A few dressed operators in place of all of T1 and T2: the valence electrons of SiCl at 4.75 Å

SiCl, with its nuclei 4.75 Å apart along z. We keep 11 electrons in 8 localized ROHF/cc-pVDZ orbitals of the doublet, and freeze the other 20. Filled in the mean field: 1 = pz(Cl), 2 = s(Cl), 3 = px(Cl), 4 = py(Cl), 5 = s(Si). Half filled: 6 = px(Si). Empty: 7 = py(Si), 8 = pz(Si).

H = Σ h_pq E_pq + ½ Σ (pq|rs)(E_pq E_rs − δ_qr E_ps), where E_pq = a_p†a_q + b_p†b_q, and a and b annihilate up and down electrons. Our bounds are for this finite model, defined by these rounded integrals, with h_pq = h_qp, (pq|rs) = (qp|rs) = (rs|pq) and all others zero. Repulsion integrals under 2 were replaced by their mean field. All energies are in millihartree.
h11 = −3519, h22 = −4452, h33 = −3730, h44 = −3729, h55 = −2390, h66 = −2040, h77 = −2030, h88 = −2285, h12 = 19, h15 = 37, h18 = −538, h25 = −2, h28 = 46, h36 = 21, h47 = 34, h58 = −118
(11|11) = 421, (11|22) = 464, (11|33) = 411, (11|44) = 411, (11|55) = 140, (11|66) = 135, (11|77) = 134, (11|88) = 185, (22|22) = 571, (22|33) = 516, (22|44) = 516, (22|55) = 110, (22|66) = 109, (22|77) = 110, (22|88) = 165, (33|33) = 512, (33|44) = 455, (33|55) = 109, (33|66) = 108, (33|77) = 108, (33|88) = 156, (44|44) = 511, (44|55) = 109, (44|66) = 108, (44|77) = 108, (44|88) = 156, (55|55) = 428, (55|66) = 387, (55|77) = 380, (55|88) = 351, (66|66) = 385, (66|77) = 337, (66|88) = 312, (77|77) = 374, (77|88) = 308, (88|88) = 327
(12|12) = 96, (13|13) = 25, (14|14) = 25, (15|15) = 8, (16|16) = 2, (17|17) = 2, (18|18) = 63, (23|23) = 111, (24|24) = 111, (28|28) = 14, (34|34) = 28, (38|38) = 3, (48|48) = 3, (56|56) = 85, (57|57) = 82, (58|58) = 72, (67|67) = 21, (68|68) = 19, (78|78) = 19
(11|15) = −5, (11|18) = 101, (11|28) = −5, (11|36) = −3, (11|47) = −5, (11|58) = 16, (22|12) = 3, (22|15) = −4, (22|18) = 128, (22|28) = −7, (22|36) = −5, (22|47) = −8, (22|58) = 15, (33|12) = 3, (33|15) = −4, (33|18) = 108, (33|28) = −6, (33|36) = −5, (33|47) = −7, (33|58) = 15, (44|12) = 3, (44|15) = −4, (44|18) = 108, (44|28) = −6, (44|36) = −4, (44|47) = −8, (44|58) = 15, (55|12) = −12, (55|15) = 2, (55|18) = −79, (55|28) = −2, (55|36) = 2, (55|47) = 4, (55|58) = −3, (66|12) = −11, (66|18) = −67, (66|28) = −2, (66|36) = 3, (66|47) = 4, (77|12) = −11, (77|18) = −66, (77|28) = −2, (77|36) = 2, (77|47) = 4, (77|58) = 2, (88|12) = −12, (88|15) = −2, (88|18) = −53, (88|28) = −3, (88|47) = 2, (88|58) = 7
(12|18) = 5, (12|28) = 36, (12|58) = −3, (13|38) = 9, (14|48) = 9, (15|58) = −23, (16|68) = −6, (17|78) = −6, (18|36) = −2, (18|47) = −3, (18|58) = 2, (23|38) = −2, (23|56) = 2, (24|27) = −2, (24|48) = −2, (24|57) = 2, (57|78) = 2

Can we bound the energy E of the lowest doublet to within 0.7 with a few well-chosen sums of cubic operators? The variational 2-RDM (two-electron reduced density matrix) lower bound, or bootstrap, is a semidefinite program. Its unknowns are the one- and two-body moments (expectation values), and it minimizes ⟨H⟩ under conditions that the true state meets. The moments that it finds, the minimizer, need not be those of any state. They can be taken real, and averaged over spin rotations and the changes of orbitals' signs that leave H unchanged. For an open shell, averaging over rotations makes the program smaller but the bound weaker. We start with the sum rules ⟨N⟩ = 11, ⟨E_pq N⟩ = 11⟨E_pq⟩ and ⟨S²⟩ = ¾, and with ⟨O†O⟩ ≥ 0 for every O that removes two electrons (the P condition), adds two (Q) or moves one (G). The three-index conditions T1 and T2 are large, so we impose them only on a few chosen operators, such as eigenvectors of their matrices at the current minimizer. Each can give a separate inequality, or a row of a small matrix, which covers their combinations too. At each step we try further conditions, shortlist them by their results, and from that list keep the cheapest that meets the target, or else the cheapest that gains at least three quarters as much as the best.

For orbital 1, say, α1 = a1†a1, β1 = b1†b1, α1′ = 1 − α1, n1 = E11, m1 = 2 − n1, q1 = n1 − 1, S1 is its spin, and z1 and s1 project on zero and single occupation. A configuration lists the number of electrons in each orbital. The upper bound comes from a trial state, here the lowest doublet eigenvector, at −21533.66. Its main configurations, with their weights rounded down, are 12222011 54.7%, 22222010 31.1%, 02222012 11.8%, 12220211 1.1%, 22220210 0.58%, 02220212 0.23%. Numbers are computed in floating point unless they are called proved. Proved bounds are rounded outwards. Unproved energies and gains can be off by 1 in their last digit, as we round them so that they add up. Working uses the printed numbers, an expectation value given without working uses the unrounded moments, and a 0 may be a small number rounded.

Step 1. P, Q and G give −21541.12, which leaves a gap of 7.46. We show a few of the moments, rounded, in units of 10⁻⁴. We mostly pick ones that differ a lot from the trial state's, or that a test below depends on.
moment | meaning | trial state | minimizer
n6 | electrons in px(Si) | 386 | 2631
q7 | excess electrons in py(Si) | 2 | −1093
s7 | py(Si) singly occupied | 9998 | 8886
z5 | s(Si) empty | 199 | 478
S5·S7 | spin correlation of s(Si) and py(Si) | 2 | 232
E81 | an electron from pz(Cl) to pz(Si) | −1795 | −2179
E85² | a pair from s(Si) to pz(Si) | −279 | −1111
Against the trial state, the minimizer changes the terms of H that move no electrons by +24.3. Among the others, it saves most on moving an electron from pz(Cl) to pz(Si) (−12.8), then a pair from s(Si) to pz(Si) (−6.0), then a pair from pz(Cl) to pz(Si) (−4.9).

Erdahl's T1 condition is ⟨O†O + OO†⟩ ≥ 0 for any sum O of products of three annihilators. The three-body terms cancel. T2 is like T1, but for products of a creator followed by two annihilators.
We count one eigenvector for each spin multiplet, and mark the quartets with a star. T1's lowest eigenvalues are −420, −321, −300, −284, −249*, −245, −216, −116*, −77, −61. T2's lowest eigenvalues are −705, −618, −540*, −519, −494*, −478, −469*, −440, −338, −337. The lowest eigenvector of T2 begins 0.69 a8†b8a7 − 0.43 a8†a8b7 + 0.26 b8†b8b7 − 0.25 a7†b7a7 + 0.22 a8†a7b1. These terms carry 84% of its weight, and on their own give ⟨O†O + OO†⟩ = 76, so the small terms are what makes it negative.

To find the numbered tests, we scan thousands of simple three-index inequalities at the minimizer, and pick a few that it breaks, favouring short ones with a large estimated gain.

T2′ extends T2 by letting each of its two squares add its own single annihilators, on any of the same orbitals, to O.
(1) This tests the spins and occupations of s(Si) and py(Si) with the T2′ operators u = b5†a5b7, v = α5′a7 and w = β5′a7, writing (u,v) for ⟨u†v + vu†⟩.
(u,u) = ⟨α5β5′β7 + α5′β5β7′⟩ = ⟨½ m5 − z5 − ⅔ S5·S7⟩ = ½(990) − 478 − ⅔(232) ≈ −138, which is already impossible
(v,v) = ⟨α5′α7 + α5′α7′⟩ = ⟨½ m5⟩ = ½(990) = 495
(w,w) = ⟨β5′α7 + β5′α7′⟩ = ⟨½ m5⟩ = ½(990) = 495
(u,v) = ⟨−a5†b7†b5a7⟩ = ⟨⅔ S5·S7⟩ = ⅔(232) ≈ 155
(u,w) = ⟨a5†b7†b5a7⟩ = ⟨−⅔ S5·S7⟩ = −⅔(232) ≈ −155
(v,w) = ⟨α5′β5′⟩ = ⟨z5⟩ = 478
For O = 2u − v + w, (O,O) = 4(−138) + 495 + 495 − 4(155) + 4(−155) − 2(478) = −1758, which is impossible. The trial state gives 17.4.

Three sets in braces give the orbitals for each of O's three factors. Eigenvectors halfway to the trial state are taken at the mean of its moments and the minimizer's.
A condition's cost is its number of Lagrange multipliers: one for an equation or inequality, and r(r + 1)/2 for each spin block with r rows, which makes 6304 for P, Q and G. Its gain is the rise in the bound when we add it and solve again.
To search for good orbitals for a type of condition, we estimate the gains of many choices, solve with up to three of the most promising, and list the best. Other candidates may just take the orbitals of a numbered test. In all we solve with 12 conditions, and list 11.
condition | cost | gain
lowest T1 eigenvector | 1 | 0.06
(1) alone | 1 | 1.94
8 lowest T1 eigenvectors as separate inequalities | 8 | 1.21
8 lowest T2 eigenvectors as separate inequalities | 8 | 0.42
8 lowest T2 eigenvectors as one matrix | 21 | 0.45
8 lowest T2 eigenvectors halfway to the trial state as one matrix | 21 | 0.32
8 lowest T1 eigenvectors as one matrix | 24 | 1.30
T2 on {5}†{1,5}{5,7,8} | 81 | 3.86
16 lowest T2 eigenvectors as one matrix | 88 | 2.59
16 lowest T1 eigenvectors as one matrix | 108 | 1.72
T2′ on the commutators [H, a_p] | 300 | 0.00
We keep T2 on {5}†{1,5}{5,7,8}, and the gap falls to 3.60.

Step 2.
moment | meaning | trial state | minimizer
n6 | electrons in px(Si) | 386 | 4187
s7 | py(Si) singly occupied | 9998 | 7711
z5 | s(Si) empty | 199 | 336
S5·S6 | spin correlation of s(Si) and px(Si) | 0 | 108
E81 | an electron from pz(Cl) to pz(Si) | −1795 | −1554

T1's lowest eigenvalues are −317, −266, −262, −217, −207, −186, −175, −143*, −125, −125. T2's lowest eigenvalues are −619, −596*, −527, −476*, −475, −431*, −418, −373*, −369, −346. The lowest eigenvector of T2 begins 0.66 a8†b8a7 − 0.43 a8†a8b7 − 0.28 a7†b7a7 + 0.23 b8†b8b7 − 0.23 a1†a8b7. These terms carry 80% of its weight, and on their own give ⟨O†O + OO†⟩ = −118.

(2) This tests the spins and occupations of s(Si) and px(Si) with the T2′ operators u = b5†a5b6 and v = α5′a6.
(u,u) = ⟨α5β5′β6 + α5′β5β6′⟩ = ⟨½ m5 − z5 − ⅔ S5·S6⟩ = ½(721) − 336 − ⅔(108) = −47.5, which is already impossible
(v,v) = ⟨α5′α6 + α5′α6′⟩ = ⟨½ m5⟩ = ½(721) = 360.5
(u,v) = ⟨−a5†b6†b5a6⟩ = ⟨⅔ S5·S6⟩ = ⅔(108) = 72
For O = 6u − v, (O,O) = 36(−47.5) + 360.5 − 12(72) = −2213.5, which is impossible. The trial state gives 424. Mixing in 2213.5/2637.5 ≈ 84% of the trial state would repair it, so alone it can close at most that much of the gap.

We solve with 11 conditions, and list 10.
condition | cost | gain
lowest T2 eigenvector | 1 | 0.08
(2) alone | 1 | 0.33
8 lowest T1 eigenvectors as separate inequalities | 8 | 0.73
8 lowest T2 eigenvectors as separate inequalities | 8 | 0.21
16 lowest T1 eigenvectors as separate inequalities | 16 | 0.73
8 lowest T2 eigenvectors as one matrix | 20 | 0.23
8 lowest T2 eigenvectors halfway to the trial state as one matrix | 20 | 0.14
8 lowest T1 eigenvectors as one matrix | 29 | 0.85
8 lowest T1 eigenvectors halfway to the trial state as one matrix | 29 | 1.18
T2 on {5,8}†{5}{6,7} | 46 | 0.76
We keep the 8 lowest T1 eigenvectors halfway to the trial state as one matrix, and the gap falls to 2.42.

Step 3.
moment | meaning | trial state | minimizer
n6 | electrons in px(Si) | 386 | 2962
n6q7 | electrons in px(Si) times excess electrons in py(Si) | 0 | −1084
S1·S7 | spin correlation of pz(Cl) and py(Si) | −3400 | −1680
S6·S7 | spin correlation of px(Si) and py(Si) | 0 | 469
E81 | an electron from pz(Cl) to pz(Si) | −1795 | −1254

T1's lowest eigenvalues are −207, −191, −180, −173, −162, −86, −83, −69, −60, −42. T2's lowest eigenvalues are −481, −455*, −272, −250, −242*, −181, −163*, −162, −147, −141. The lowest eigenvector of T2 begins 0.71 a8†b8a7 − 0.38 a8†a8b7 + 0.34 b8†b8b7 − 0.27 a1†a7b1 − 0.20 a7†b7a7. These terms carry 88% of its weight, and on their own give ⟨O†O + OO†⟩ = −141.

(3) This tests the spins and occupations of s(Si), px(Si) and py(Si) with the T1 operators u = a5a6b7 and v = a5b6a7.
(u,u) = ⟨α5α6β7 + α5′α6′β7′⟩ = ⟨¼ m5 + ¼ n6 − ¼ m5n6 − ¼ m5q7 + ¼ n6q7 + ⅓ S5·S6 − ⅓ S5·S7 − ⅓ S6·S7⟩ = ¼(578) + ¼(2962) − ¼(875) − ¼(115) + ¼(−1084) + ⅓(65) − ⅓(15) − ⅓(469) ≈ 227
(v,v) = ⟨α5β6α7 + α5′β6′α7′⟩ = ⟨¼ m5 + ¼ n6 − ¼ m5n6 − ¼ m5q7 + ¼ n6q7 − ⅓ S5·S6 + ⅓ S5·S7 − ⅓ S6·S7⟩ = ¼(578) + ¼(2962) − ¼(875) − ¼(115) + ¼(−1084) − ⅓(65) + ⅓(15) − ⅓(469) = 193.5
(u,v) = ⟨−a6†b7†b6a7⟩ = ⟨⅔ S6·S7⟩ = ⅔(469) ≈ 313
For O = u − v, (O,O) = 227 + 193.5 − 2(313) = −205.5, which is impossible. The trial state gives 12.4.

We solve with 12 conditions, and list 11.
condition | cost | gain
lowest T2 eigenvector | 1 | 0.05
T1 on {5}{6}{7} | 4 | 0.38
8 lowest T1 eigenvectors as separate inequalities | 8 | 0.69
8 lowest T2 eigenvectors as separate inequalities | 8 | 0.47
8 lowest T2 eigenvectors as one matrix | 21 | 0.53
8 lowest T2 eigenvectors halfway to the trial state as one matrix | 21 | 0.58
8 lowest T1 eigenvectors as one matrix | 36 | 0.85
8 lowest T1 eigenvectors halfway to the trial state as one matrix | 36 | 0.84
T1 on {6}{5,8}{1,5,7,8} | 93 | 0.81
8 lowest T1 eigenvectors in one matrix with those kept | 121 | 0.98
T2′ on the commutators [H, a_p] | 300 | 0.00
We keep the 8 lowest T1 eigenvectors as one matrix, and the gap falls to 1.57.

Step 4.
moment | meaning | trial state | minimizer
n6 | electrons in px(Si) | 386 | 2550
z5 | s(Si) empty | 199 | 230
S3·S6 | spin correlation of px(Cl) and px(Si) | 0 | −824
S5·S6 | spin correlation of s(Si) and px(Si) | 0 | 48
E81 | an electron from pz(Cl) to pz(Si) | −1795 | −827
Against the trial state, the minimizer changes the terms of H that move no electrons by +25.21. Among the others, it saves most on moving an electron from pz(Cl) to pz(Si) (−23.82).

T1's lowest eigenvalues are −198, −139, −116, −115, −112, −100, −70, −68, −64, −46. T2's lowest eigenvalues are −378*, −359, −286*, −193, −164, −158, −136, −126, −125, −115. The lowest eigenvector of T2 begins 0.82 a8†b8b1 + 0.42 a1†b8b1 + 0.31 a7†b8b7 − 0.14 a7†b7b1 + 0.13 a3†b8b3. These terms carry 98% of its weight, and on their own give ⟨O†O + OO†⟩ = −345.

(4) This tests the amplitude for moving an electron from s(Si) to pz(Si) with the T2′ operators u = b5†a5b6, v = b8†a5b6 and w = β5′a6.
(u,u) = ⟨α5β5′β6 + α5′β5β6′⟩ = ⟨½ m5 − z5 − ⅔ S5·S6⟩ = ½(505) − 230 − ⅔(48) = −9.5, which is already impossible
(v,v) = ⟨α5β6β8′ + α5′β6′β8⟩ = ⟨¼ m5 + ¼ n6 − ¼ m5n6 + ¼ m5q8 − ¼ n6q8 − ⅓ S5·S6 + ⅓ S5·S8 − ⅓ S6·S8⟩ = ¼(505) + ¼(2550) − ¼(808) + ¼(107) − ¼(−1722) − ⅓(48) + ⅓(2) − ⅓(−9) ≈ 1007
(w,w) = ⟨β5′α6 + β5′α6′⟩ = ⟨½ m5⟩ = ½(505) = 252.5
(u,v) = ⟨b8†b5α5′ − b8†b5β6⟩ = ⟨½ E85m5 − ⅙ E85n6 + ⅙ E65E86⟩ = ½(−46) − ⅙(487) + ⅙(−180) ≈ −134
(u,w) = ⟨a5†b6†b5a6⟩ = ⟨−⅔ S5·S6⟩ = −⅔(48) = −32
(v,w) = 0
For O = 11u + v + w, (O,O) = 121(−9.5) + 1007 + 252.5 + 22(−134) + 22(−32) + 2(0) = −3542, which is impossible. The trial state gives 968.

We solve with 11 conditions, and list 10.
condition | cost | gain
lowest T2 eigenvector | 1 | 0.12
(4) with any coefficients | 6 | 0.13
8 lowest T1 eigenvectors as separate inequalities | 8 | 0.09
8 lowest T2 eigenvectors as separate inequalities | 8 | 0.16
8 lowest T2 eigenvectors halfway to the trial state as one matrix | 21 | 0.19
8 lowest T2 eigenvectors as one matrix | 24 | 0.19
8 lowest T1 eigenvectors as one matrix | 36 | 0.10
8 lowest T1 eigenvectors halfway to the trial state as one matrix | 36 | 0.16
T1 on {6}{5,7,8}{1,5,7,8} | 141 | 0.15
8 lowest T1 eigenvectors in one matrix with those kept | 277 | 0.27
We keep the 8 lowest T1 eigenvectors in one matrix with those kept, and the gap falls to 1.30.

Step 5.
moment | meaning | trial state | minimizer
n6 | electrons in px(Si) | 386 | 1648
s8 | pz(Si) singly occupied | 5589 | 3986
S1·S7 | spin correlation of pz(Cl) and py(Si) | −3400 | −2328
S1·S8 | spin correlation of pz(Cl) and pz(Si) | −2086 | −2590
E81 | an electron from pz(Cl) to pz(Si) | −1795 | −1725

T1's lowest eigenvalues are −87, −44, −39, −35*, −29, −23, −21, −19, −13, −11. T2's lowest eigenvalues are −432*, −409, −341*, −188, −133, −100, −96, −96, −84*, −77. The lowest eigenvector of T2 begins 0.90 a8†b8b1 − 0.30 a7†b7b1 + 0.27 a7†b8b7 − 0.09 a5†b8b1 + 0.05 a6†b6b1. These terms carry 98% of its weight, and on their own give ⟨O†O + OO†⟩ = −414.

(5) This tests the amplitude for moving an electron from pz(Cl) to pz(Si) with the T2 operators u = b8†a1a8, v = b7†a1a7 and w = b7†a7a8.
(u,u) = ⟨α1α8β8′ + α1′α8′β8⟩ = ⟨½ s8 + ⅔ S1·S8⟩ = 266
(v,v) = ⟨α1α7β7′ + α1′α7′β7⟩ = ⟨½ s7 + ⅔ S1·S7⟩ = 3310
(w,w) = ⟨α7β7′α8 + α7′β7α8′⟩ = ⟨½ s7 + ⅔ S7·S8⟩ = 5641
(u,v) = ⟨−a7†b8†b7a8⟩ = ⟨⅔ S7·S8⟩ = 780
(u,w) = ⟨−a7†b8†b7a1⟩ = ⟨−⅙ E81 − ⅙ E81q7 − ⅓ E71E87⟩ = −1390
(v,w) = ⟨−a8†a1α7 + a8†a1β7⟩ = ⟨⅙ E81 + ⅙ E81q7 + ⅓ E71E87⟩ = 1390
For O = 3u − v + w, (O,O) = 9(266) + 3310 + 5641 − 6(780) + 6(−1390) − 2(1390) = −4455, which is impossible. The trial state gives 2392.

We solve with 11 conditions, and list 10.
condition | cost | gain
lowest T1 eigenvector | 1 | 0.01
lowest T2 eigenvector | 1 | 0.16
(5) with any coefficients | 6 | 0.15
8 lowest T1 eigenvectors as separate inequalities | 8 | 0.03
8 lowest T2 eigenvectors as separate inequalities | 8 | 0.21
8 lowest T2 eigenvectors as one matrix | 24 | 0.29
8 lowest T2 eigenvectors halfway to the trial state as one matrix | 24 | 0.29
8 lowest T1 eigenvectors as one matrix | 29 | 0.05
T2 on {5}†{5,6,8}{1,5,6,8} | 141 | 0.38
8 lowest T1 eigenvectors in one matrix with those kept | 468 | 0.11
We keep the 8 lowest T2 eigenvectors as one matrix, and the gap falls to 1.01.

Step 6.
moment | meaning | trial state | minimizer
n6 | electrons in px(Si) | 386 | 2120
z5 | s(Si) empty | 199 | 227
S1·S6 | spin correlation of pz(Cl) and px(Si) | 0 | −675
S5·S6 | spin correlation of s(Si) and px(Si) | 0 | 40
E81 | an electron from pz(Cl) to pz(Si) | −1795 | −1656

T1's lowest eigenvalues are −64, −60, −39, −33, −29, −17, −8.7, −6.4, −5.3, −3.9. T2's lowest eigenvalues are −152*, −129*, −98, −94, −81, −62, −59, −48, −44, −34. The lowest eigenvector of T2 begins 0.72 a8†b8b1 + 0.41 a1†b8b1 + 0.39 a6†b8b6 + 0.31 a7†b8b7 − 0.12 a7†b7b1. These terms carry 95% of its weight, and on their own give ⟨O†O + OO†⟩ = −127.

(6) This tests the amplitude for moving an electron from s(Si) to pz(Cl) with the T2 operators u = b5†a5b6, v = a1†a5a6 and w = b5†a1b6.
(u,u) = ⟨α5β5′β6 + α5′β5β6′⟩ = ⟨½ m5 − z5 − ⅔ S5·S6⟩ = −9, which is already impossible
(v,v) = ⟨α1′α5α6 + α1α5′α6′⟩ = ⟨¼ m5 + ¼ n6 + ¼ q1m5 − ¼ q1n6 − ¼ m5n6 − ⅓ S1·S5 − ⅓ S1·S6 + ⅓ S5·S6⟩ = 586
(w,w) = ⟨α1β5′β6 + α1′β5β6′⟩ = ⟨½ − ½ q1 − ¼ m5 − ¼ n6 + ¼ q1m5 + ¼ q1n6 + ¼ m5n6 + ⅓ S1·S5 − ⅓ S1·S6 − ⅓ S5·S6⟩ = 3774
(u,v) = ⟨a1†b6†b5a6⟩ = ⟨⅙ E15n6 + ⅓ E65E16⟩ = −35
(u,w) = ⟨−a1†a5 + a1†a5β5′ + a1†a5β6⟩ = ⟨−½ E15 + ½ E15m5 + ⅓ E15n6 + ⅙ E65E16⟩ = 138
(v,w) = 0
For O = 20u + v − w, (O,O) = 400(−9) + 586 + 3774 + 40(−35) − 40(138) − 2(0) = −6160, which is impossible. The trial state gives 2567. So alone it can close at most 6160/8727 ≈ 71% of the gap.

We solve with 11 conditions, and list 10.
condition | cost | gain
(6) alone | 1 | 0.07
8 lowest T1 eigenvectors as separate inequalities | 8 | 0.02
8 lowest T2 eigenvectors as separate inequalities | 8 | 0.16
6 lowest T1 eigenvectors halfway to the trial state as one matrix | 21 | 0.03
8 lowest T2 eigenvectors as one matrix | 24 | 0.17
8 lowest T1 eigenvectors as one matrix | 36 | 0.02
T1 on {5}{6,7}{1,5,8} | 65 | 0.01
16 lowest T2 eigenvectors as one matrix | 88 | 0.18
8 lowest T2 eigenvectors in one matrix with those kept | 88 | 0.18
8 lowest T1 eigenvectors in one matrix with those kept | 497 | 0.07
We keep the 8 lowest T2 eigenvectors as separate inequalities, and the gap falls to 0.85.

We stop here, at our limit of six steps.

These six additions cost 455, and fall short of the target. Leaving out each addition in turn would lose 3.33, 0.00, 0.00, 0.28, 0.14 and 0.16. For comparison, P, Q and G would leave 4.75 with all of T1 at a cost of 15792, or 0.48 with all of T2′ at a cost of 164856.

For the member of the multiplet with Sz = S, which S₊ annihilates, instead of the average over rotations, P, Q and G alone would cost 18200 and leave an energy gap of 3.78.

For the conditions that we kept, the Lagrange multipliers write H as a constant plus terms with nonnegative expectation values (a sum-of-squares certificate, too long to print). Rounding them and the trial state, checking in exact arithmetic and rounding the result outwards proves −21534.51 ≤ E ≤ −21533.65.
Evaluating the certificate in the trial state shows where the remaining gap is, rounded so as to add up: 0.04 in P, 0.12 in Q, 0.19 in G, 0.10 in T2 on {5}†{1,5}{5,7,8}, 0.19 in step 4's addition, 0.15 in step 5's addition and 0.06 in step 6's addition. The other conditions have under 0.01 each.